Is Seidl's plan optimal for three particles with a Lorentzian repulsion?

On a continuous line, the unit cells from x = 0 to 12 have constant densities ρ = A 0.1, B 0.1, C 0.1, D 0.2, E 0.2, F 0.2, G 0.2, H 0.3, J 0.3, K 0.4, L 0.4, M 0.5. Pairs at distance d repel with w = 16/(d² + 16). V is the least mean repulsion of any plan, a joint distribution of the 3 positions with density ρ.

Bounds on V are rounded outwards (lower ones down, upper ones up), and percentages come from the printed numbers. Numbers after “at least” are rounded down, and those after “within” up, as is the constant κ.

With ∫xρ = 23 and ∫x²ρ = 207.000, the mean d² of a pair is at most (207.000 − 529/3) ≈ 30.67, which would need a fixed centre of mass. As w is falling and convex in d², V ≥ 1.028.

The running totals of ρ are 0.1, 0.2, 0.3, 0.5, 0.7, 0.9, 1.1, 1.4, 1.7, 2.1, 2.5, 3. Seidl's plan puts particles where they reach t, t + 1 and t + 2, for t uniform in (0, 1), moving linearly through
t | positions | repulsion, at the unrounded positions
0 | 0, 6.5, 9.75 | 1.021
0.1 | 1, 7, 10 | 1.113
0.2 | 2, 7.33, 10.25 | 1.203
0.3 | 3, 7.67, 10.5 | 1.311
0.4 | 3.5, 8, 10.75 | 1.354
0.5 | 4, 8.33, 11 | 1.399
0.7 | 5, 9, 11.4 | 1.516
0.9 | 6, 9.5, 11.8 | 1.640
1 | 6.5, 9.75, 12 | 1.708
Integrating over t gives V ≤ 1.392700. The plan would be optimal if w were convex in d, but w is concave below d ≈ 2.31. The tangent at d = 4 stays under w down to 0, and using it on that stretch makes w convex and gives V ≥ 1.365094. The two differ because neighbours come within 2.25.

A plan on cell centres becomes a continuous one, with the same distances, when all particles slide together across their cells. This one gives V ≤ 1.409:
probability | cells | d | repulsion, rounded
0.1 | AGL | 6, 10, 4 | 0.308 + 0.138 + 0.500 = 0.946
0.1 | BHL | 6, 9, 3 | 0.308 + 0.165 + 0.640 = 1.113
0.1 | CHL | 5, 8, 3 | 0.390 + 0.200 + 0.640 = 1.230
0.1 | DHL | 4, 7, 3 | 0.500 + 0.246 + 0.640 = 1.386
0.1 | DKK | 6, 6, 0 | 0.308 + 0.308 + 1.000 = 1.616
0.2 | EJM | 4, 7, 3 | 0.500 + 0.246 + 0.640 = 1.386
0.1 | FJM | 3, 6, 3 | 0.640 + 0.308 + 0.640 = 1.588
0.1 | FKM | 4, 6, 2 | 0.500 + 0.308 + 0.800 = 1.608
0.1 | GKM | 3, 5, 2 | 0.640 + 0.390 + 0.800 = 1.830

For a lower bound, take any plan and round each coordinate up or down at random, independently and without bias, to a mesh of spacing h. That adds a variance of h²/6 on average, so if w″ ≤ κ the repulsion rises by at most κh²/6 for each pair, or κh²/2 in all. Here w″ peaks at d² = 16, and κ = 0.0313 suffices. Whatever the plan, each cell's weight goes equally to its ends, giving node occupations m. So for any potential u on the nodes, the rounded plan costs at least the mesh bound, Σmu + min(repulsion − Σu), minimized over all their configurations. For h = 1, with an optimal u rounded:
x = 0, 1, 2, 3, 4, 5, 6, 7, 8, 9, 10, 11, 12: m = 0.05, 0.1, 0.1, 0.15, 0.2, 0.2, 0.2, 0.25, 0.3, 0.35, 0.4, 0.45, 0.25; u = 0, 0.089, 0.206, 0.351, 0.507, 0.678, 0.88, 0.958, 0.988, 1.039, 1.036, 0.861, 0.64
Rounded down, Σmu is 2.3565 and the minimum is −0.9714, with particles at 6, 9 and 12.

Finer meshes, with upper bounds from sliding plans across cells of side h (the best of which stands for V in gap/V), give
h | nodes | mesh bound | κh²/2, rounded up | V ≥ | V ≤ | gap/V | time
1 | 13 | 1.385 | 0.016 | 1.369 | 1.409 | 2.9% | 0.01 s
1/2 | 25 | 1.3910 | 0.0040 | 1.3870 | 1.3943 | 0.52% | 0.01 s
1/4 | 49 | 1.39130 | 0.00098 | 1.39032 | 1.39245 | 0.15% | 0.04 s
1/8 | 97 | 1.39160 | 0.00025 | 1.39135 | 1.39171 | 0.026% | 0.1 s
1/16 | 193 | 1.391584 | 0.000062 | 1.391522 | 1.391623 | 0.0073% | 0.5 s
1/32 | 385 | 1.391582 | 0.000016 | 1.391566 | 1.391599 | 0.0024% | 4 s

In the finest mesh plan, particles come as close as 0.031, and the centre of mass has variance 1.2, against 1.2 in Seidl's. A particle's mean distance to its nearest neighbour, by its cell, is (uncertified)
cell | A | B | C | D | E | F | G | H | J | K | L | M
Seidl's plan | 6.25 | 5.67 | 5.00 | 4.50 | 4.17 | 3.75 | 3.25 | 2.88 | 2.59 | 2.52 | 2.83 | 2.41
mesh plan | 6.25 | 5.67 | 5.00 | 4.50 | 4.37 | 3.61 | 3.25 | 3.01 | 2.70 | 1.93 | 3.02 | 2.56

The best of these bounds are 1.391566 ≤ V ≤ 1.391599, so Seidl's plan is too high by at least 0.079%. Changing the range in w = s/(d² + s), and taking the better of the mesh h = 1/16 and the bounds from Seidl's plan:
s | V ≥ | V ≤ | Seidl's plan | which is
1 | 0.1991 | 0.1992 | 0.1992 | optimal, as the tangent at d = 1 leaves w unchanged at all its distances
6.25 | 0.83577 | 0.83590 | 0.83590 | within 0.016%, but not proved optimal
42.25 | 1.97630 | 1.97638 | 1.99313 | too high by at least 0.84%
144 | 2.5363 | 2.5364 | 2.5652 | too high by at least 1.1%